Lowest energy at 5 flux quanta per cell in a hexagonal lattice with plane group p3m1

A spinless charge in the infinite plane has H = (−i∇ − A)² + V, with

V = −0.2 C₁ + 0.1 C₂
C₁ = sin x − sin y − sin(x − y)
C₂ = cos 2x + cos 2y + cos(2x − 2y)

The coordinates are the phases bᵢ·r of the cell's reciprocal basis, so ∇² = ∂x² + ∂x∂y + ∂y², with energies in units of ħ²b₁²/2m. Reciprocal vectors G = (h, j) have integer entries, and |G|² = h² + hj + j². Lengths are in units of 1/b₁. The field B = curl A is uniform, and B times the cell's area is 2π × 5. Bound the bottom E₀ of the spectrum.

Bounds are rounded outwards (lower ones down, upper ones up) unless marked ≈, and the factors exp(−X/2) and √(1 − exp(−X)) below are rounded up. Percentages come from the printed numbers.

The cell's area is 4π²/√0.75, so B ≈ 0.6891611, and without V the Landau levels are (2n + 1)B. Term by term V ≥ −(0.2×3 + 0.1×3) = −0.9, and subdividing the cell proves V ≥ v = −0.67. Hence E₀ ≥ B + v ≥ 0.019. By the diamagnetic inequality, E₀ is also at least its value with no field, which plane waves put above −0.068. To mix the two, let K = (−i∇ − A)² ≥ B and write H = 0.8K + (0.2K + V). The bracket is at least the bottom of −0.2∇² + V, which plane waves put above −0.276. So E₀ ≥ 0.8B − 0.276 ≥ 0.275, better than either.

Let P project on the lowest Landau level. It turns a wave exp(iG·r) into exp(−X/2) times a unitary, with X = |G|²/2B. These are the waves of V and V²:

wave | G² | sum of coefficients' sizes ≤ | X | exp(−X/2) ≤
C₁ | 1 | 3 | 0.726 | 0.696
C₂ | 4 | 3 | 2.90 | 0.235
C₃ = cos x + cos y + cos(x − y) | 1 | 3 | 0.726 | 0.696
C₄ = cos(2x − y) + cos(x − 2y) + cos(x + y) | 3 | 3 | 2.18 | 0.337
C₅ = sin(3x − 2y) − sin(3x − y) + sin(2x − 3y) − sin(2x + y) − sin(x − 3y) + sin(x + 2y) | 7 | 6 | 5.08 | 0.079
C₆ = sin 3x − sin 3y − sin(3x − 3y) | 9 | 3 | 6.53 | 0.039
C₇ = cos(4x − 2y) + cos(2x − 4y) + cos(2x + 2y) | 12 | 3 | 8.71 | 0.013
C₈ = cos 4x + cos 4y + cos(4x − 4y) | 16 | 3 | 11.6 | 0.004

So ‖PVP‖ ≤ 0.6×0.696 + 0.3×0.235 = 0.4881. Each wave leaks out of the level with amplitude √(1 − exp(−X)), so the squared coupling to higher levels is at most (0.6×0.719 + 0.3×0.973)² ≤ 0.524. It's also at most ‖PV²P‖, and
V² = 0.075 + 0.02 C₁ − 0.01 C₂ − 0.04 C₃ + 0.04 C₄ − 0.02 C₅ − 0.02 C₆ + 0.01 C₇ + 0.005 C₈
makes that at most 0.075 + 0.06×0.696 + 0.03×0.235 + 0.12×0.696 + 0.12×0.337 + 0.12×0.079 + 0.06×0.039 + 0.03×0.013 + 0.015×0.004 ≤ 0.261. The two blocks of H are at least B − 0.4881 ≥ 0.2010 and 3B + v ≥ 1.3974. The 2×2 matrix with that diagonal and squared coupling 0.261 gives E₀ ≥ 0.012, which is no improvement. From above, the level's Gaussian state damps each wave by exp(−X). Centred at (2/3, 4/3)π, where C₁ ≈ 2.60 and C₂ ≈ −1.50, it gives E₀ ≤ 0.430.

The unitaries for (1, 0) and (0, 1) commute up to exp(±2πi × 1/5), so they reduce to 5×5 clock and shift matrices, times phases exp(iθ₁) and exp(iθ₂). Now let P keep N levels. At each θ, Ritz's method gives an upper bound. Any E < (2N + 1)B + v is a lower one if no eigenvalue falls below it on subtracting [PV²P − (PVP)²]/[(2N + 1)B + v − E] (Schur). The best state's energy is stationary in θ, so a grid of half-spacing δ misses it by at most ½Σ|V(G)|(|h| + |j|)²δ² ≈ 1.80δ², an allowance that the lower bounds include.

N | (2N + 1)B + v | E₀ ≥ | E₀ ≤ | width/(B − E₀) | allowance for θ | time
1 | 1.40 | 0.352 | 0.413 | 20% | 0.00024 | 1.2 s
2 | 2.78 | 0.377 | 0.392 | 4.9% | 0.00024 | 0.9 s
4 | 5.53 | 0.3827 | 0.3846 | 0.62% | 2.7×10⁻⁵ | 1.8 s
8 | 11.05 | 0.383170 | 0.383222 | 0.017% | 2.7×10⁻⁵ | 2.7 s
20 | 27.59 | 0.383172 | 0.383200 | 0.0092% | 2.7×10⁻⁵ | 13 s

So 0.383172 ≤ E₀ ≤ 0.383200, and the lattice lowers the energy by between 0.305961 and 0.305990. The lowest level's upper bound alone finds 90% of the proved 0.305961. At other fields:

flux quanta | B | E₀ | B − E₀
0 | 0 | [−0.068, −0.067] | [0.067, 0.068]
3 | 0.4135 | [0.178, 0.180] | [0.233, 0.236]
5 | 0.6891611 | [0.383172, 0.383200] | [0.305961, 0.305990]
10 | 1.3783 | [0.959, 0.961] | [0.417, 0.420]